Bazley's bounds for two charged anyons with statistics parameter 2/3 in a trap

Two anyons in a plane gain the phase exp(iπα), α = 2/3, on exchange, and their wavefunction vanishes at contact. They have H = ½(p₁² + p₂² + r₁² + r₂²) + V in oscillator units, with V = 3/r at distance r. E is the third level with relative angular momentum −2 + α and an unexcited centre of mass.

Bounds are rounded outwards (lower ones down, upper ones up). Gaps and other percentages come from the printed numbers.

Write the state as f(r) times the free r^(4/3) exp(−r²/4). On f, H = 10/3 + K + V, and means ⟨…⟩ have the weight r^(11/3) exp(−r²/2). Here Krᵏ = k rᵏ − k(k + 8/3) rᵏ⁻², so Kr² = −28/3 + 2r² and Kr⁴ = −(80/3)r² + 4r⁴. ⟨Krᵏ⟩ = 0 and ⟨r⟩ = μ = √2 Γ(17/6)/Γ(7/3) ≈ 2.048363 give ⟨r²⟩ = 14/3, ⟨r³⟩ = (17/3)μ, ⟨r⁴⟩ = 280/9, ⟨r⁵⟩ = (391/9)μ, ⟨r⁶⟩ = 7280/27, ⟨r⁷⟩ = (11339/27)μ, ⟨r⁸⟩ = 232960/81 and ⟨r⁹⟩ = (396865/81)μ.

K has eigenfunctions f₀ = 1, f₁ = 1 − (3/14)r² and f₂ = 1 − (3/7)r² + (9/280)r⁴, at 0, 2 and 4, and ⟨f₁²⟩ = ⟨1 − (3/7)r² + (9/196)r⁴⟩ = 1 − 2 + 10/7 = 3/7 and ⟨f₂²⟩ = ⟨1 − (6/7)r² + (243/980)r⁴ − (27/980)r⁶ + (81/78400)r⁸⟩ = 1 − 4 + 54/7 − 52/7 + 104/35 = 9/35. If P projects on the first n, Schwarz's inequality gives Bazley's V ≥ P(PV⁻¹P)⁻¹P. K plus this smaller operator is an n × n matrix with all other levels untouched, so its levels are lower bounds. V⁻¹ = r/3 needs
⟨f₀|r|f₀⟩ = ⟨r⟩ = μ
⟨f₀|r|f₁⟩ = ⟨r − (3/14)r³⟩ = μ − (17/14)μ = −(3/14)μ
⟨f₁|r|f₁⟩ = ⟨r − (3/7)r³ + (9/196)r⁵⟩ = μ − (17/7)μ + (391/196)μ = (111/196)μ
⟨f₀|r|f₂⟩ = ⟨r − (3/7)r³ + (9/280)r⁵⟩ = μ − (17/7)μ + (391/280)μ = −(9/280)μ
⟨f₁|r|f₂⟩ = ⟨r − (9/14)r³ + (243/1960)r⁵ − (27/3920)r⁷⟩ = μ − (51/14)μ + (10557/1960)μ − (11339/3920)μ = −(117/784)μ
⟨f₂|r|f₂⟩ = ⟨r − (6/7)r³ + (243/980)r⁵ − (27/980)r⁷ + (81/78400)r⁹⟩ = μ − (34/7)μ + (10557/980)μ − (11339/980)μ + (11339/2240)μ = (6381/15680)μ.
Normalized, V⁻¹ ≈ [[0.6828, −0.2235, −0.04328], [−0.2235, 0.9023, −0.3069], [−0.04328, −0.3069, 1.081]], which is inverted before rounding.
For n = 3, inverting and adding K gives [[1.632, 0.472, 0.199], [0.472, 3.363, 0.406], [0.199, 0.406, 5.049]], with third eigenvalue 5.168 < 6, so E − 10/3 ≥ 5.167.

Rayleigh–Ritz in the same functions gives upper bounds. Here are the bounds on E − 10/3, with gaps relative to V's shift of this level, about 1.31.
n | lower | upper | gap
3 | 5.167 | 5.616 | 34%
4 | 5.260 | 5.338 | 6.0%
8 | 5.300 | 5.313 | 0.99%
16 | 5.3077 | 5.3105 | 0.21%
32 | 5.30945 | 5.31014 | 0.053%
The last step divides the gap by 0.21/0.053 ≈ 4.0 ≈ 2^2.0, and 90% of the rest is the lower bound's, measured from the middle of the final enclosure. Even functions miss the cusp f′(0)/f(0) = 9/11. Inner projections and Rayleigh–Ritz on 8 powers of r, odd ones included (30 ms), give 5.3100726752 ≤ E − 10/3 ≤ 5.3100726763. Altogether 8.6434060085 ≤ E ≤ 8.6434060097.